Spectral gap of a quantum graph with 13 vertices and 18 wires

The wires are AB, AD, BC, BG, CD, CJ, DE, DG, EF, GL, HM, IJ of length 1; AC, EH, EJ, FI, FK, HI of length 2. The Hamiltonian is −d²/dx², with ψ continuous and outgoing slopes that add up to zero at each vertex, so λ₁ = 0. Bound the gap λ₂. Which wire's length matters most?

Bounds are rounded outwards (lower ones down, upper ones up). Percentages and ratios come from the printed bounds.

Cutting FK, GL or HM disconnects the graph, so rearrangement compares it only with an interval of the same length 24 (Nicaise): λ₂ ≥ π²/576 ≥ 0.0171.

From above, take ψ linear on each wire, with A = −9, B = −10, C = −7, D = −6, E = 3, F = 8, G = −10, H = 9, I = 6, J = 0, K = 12, L = −11, M = 10.

wire | ℓ | ∫ψ′² | ∫ψ | ∫ψ²
AB | 1 | 1 | −19/2 | 271/3
AC | 2 | 2 | −16 | 386/3
AD | 1 | 9 | −15/2 | 57
BC | 1 | 9 | −17/2 | 73
BG | 1 | 0 | −10 | 100
CD | 1 | 1 | −13/2 | 127/3
CJ | 1 | 49 | −7/2 | 49/3
DE | 1 | 81 | −3/2 | 9
DG | 1 | 16 | −8 | 196/3
EF | 1 | 25 | 11/2 | 97/3
EH | 2 | 18 | 12 | 78
EJ | 2 | 9/2 | 3 | 6
FI | 2 | 2 | 14 | 296/3
FK | 2 | 8 | 20 | 608/3
GL | 1 | 1 | −21/2 | 331/3
HI | 2 | 9/2 | 15 | 114
HM | 1 | 1 | 19/2 | 271/3
IJ | 1 | 36 | 3 | 12
all | 24 | 268 | 1/2 | 3979/3

With its mean removed, λ₂ ≤ 268/(3979/3 − (1/2)²/24) = 25728/127327 ≤ 0.2021.

On all such functions, ∫ψ′² − 0.18∫ψ² has the diagonal (2.26, 2.82, 3.2, 3.76, 2.64, 1.7, 2.82, 1.7, 1.7, 2.26, 0.38, 0.94, 0.94) and the off-diagonals −1.03 for ℓ = 1 and −0.56 for ℓ = 2. Of its pivots 2.26, 2.35, 2.36, 2.19, 2.16, 1.21, 0.687, 1.38, 0.992, −5.14, 0.258, 0.397, 0.169, one is negative, so these functions' gap exceeds 0.18. The rest of a general ψ vanishes at the vertices, adds its energy without a cross term, and costs at least π²/4. By Cauchy–Schwarz, 1/λ₂ ≤ 1/0.18 + 4/π², so λ₂ ≥ 0.1677. Dividing the wires into equal elements, the same two arguments give:

length | nodes | lower | upper | width/upper | time
1 | 19 | 0.1921 | 0.1960 | 2.0% | 1 ms
1/2 | 43 | 0.19266 | 0.19361 | 0.49% | 2 ms
1/4 | 91 | 0.19278 | 0.19303 | 0.13% | 5 ms
1/8 | 187 | 0.192820 | 0.192880 | 0.031% | 20 ms

On a wire of length ℓ, a solution of energy k² is fixed by its end values, which allows an exact count. The number of levels below k² is Σ⌊kℓ/π⌋ plus the number of negative Gaussian pivots of the vertex matrix with diagonal Σ cot kℓ and off-diagonals −1/sin kℓ.

Here every kℓ is below π, so only the pivots count.

k | pivots, A to M | count
0.43912 | 5.09, 5.30, 5.24, 4.79, 4.76, 2.63, 1.10, 2.81, 1.67, −29.9, 0.474, 0.621, 0.00014 | 1
0.43913 | 5.09, 5.30, 5.24, 4.79, 4.76, 2.63, 1.10, 2.81, 1.67, −30.0, 0.474, 0.621, −0.00014 | 2

The count alone gives 0.1928263 ≤ λ₂ ≤ 0.1928352, and its lower bound is 11 times the first one.

Shortening a wire cannot lower λ₂. Here each in turn loses a length of 1/2.

wire | trial ψ at its vertices | new λ₂ ≥ | new λ₂ ≤ | change of midpoint
DE | −6, 3 | 0.23195 | 0.23196 | +20%
CJ | −7, 0 | 0.21539 | 0.21540 | +12%
EH | 3, 9 | 0.19924 | 0.19925 | +3.3%
IJ | 6, 0 | 0.20690 | 0.20691 | +7.3%
EF | 3, 8 | 0.20384 | 0.20385 | +5.7%
DG | −6, −10 | 0.20266 | 0.20267 | +5.1%
FK | 8, 12 | 0.20038 | 0.20039 | +3.9%
AD | −9, −6 | 0.20048 | 0.20049 | +4.0%
BC | −10, −7 | 0.20113 | 0.20114 | +4.3%
EJ | 3, 0 | 0.19354 | 0.19355 | +0.37%
HI | 9, 6 | 0.19806 | 0.19807 | +2.7%
AC | −9, −7 | 0.19877 | 0.19878 | +3.1%
FI | 8, 6 | 0.19680 | 0.19681 | +2.1%
AB | −9, −10 | 0.19935 | 0.19936 | +3.4%
CD | −7, −6 | 0.19610 | 0.19611 | +1.7%
GL | −10, −11 | 0.20061 | 0.20063 | +4.0%
HM | 9, 10 | 0.19864 | 0.19865 | +3.0%
BG | −10, −10 | 0.19987 | 0.19988 | +3.7%

Among these, the largest rise is 20%, for DE.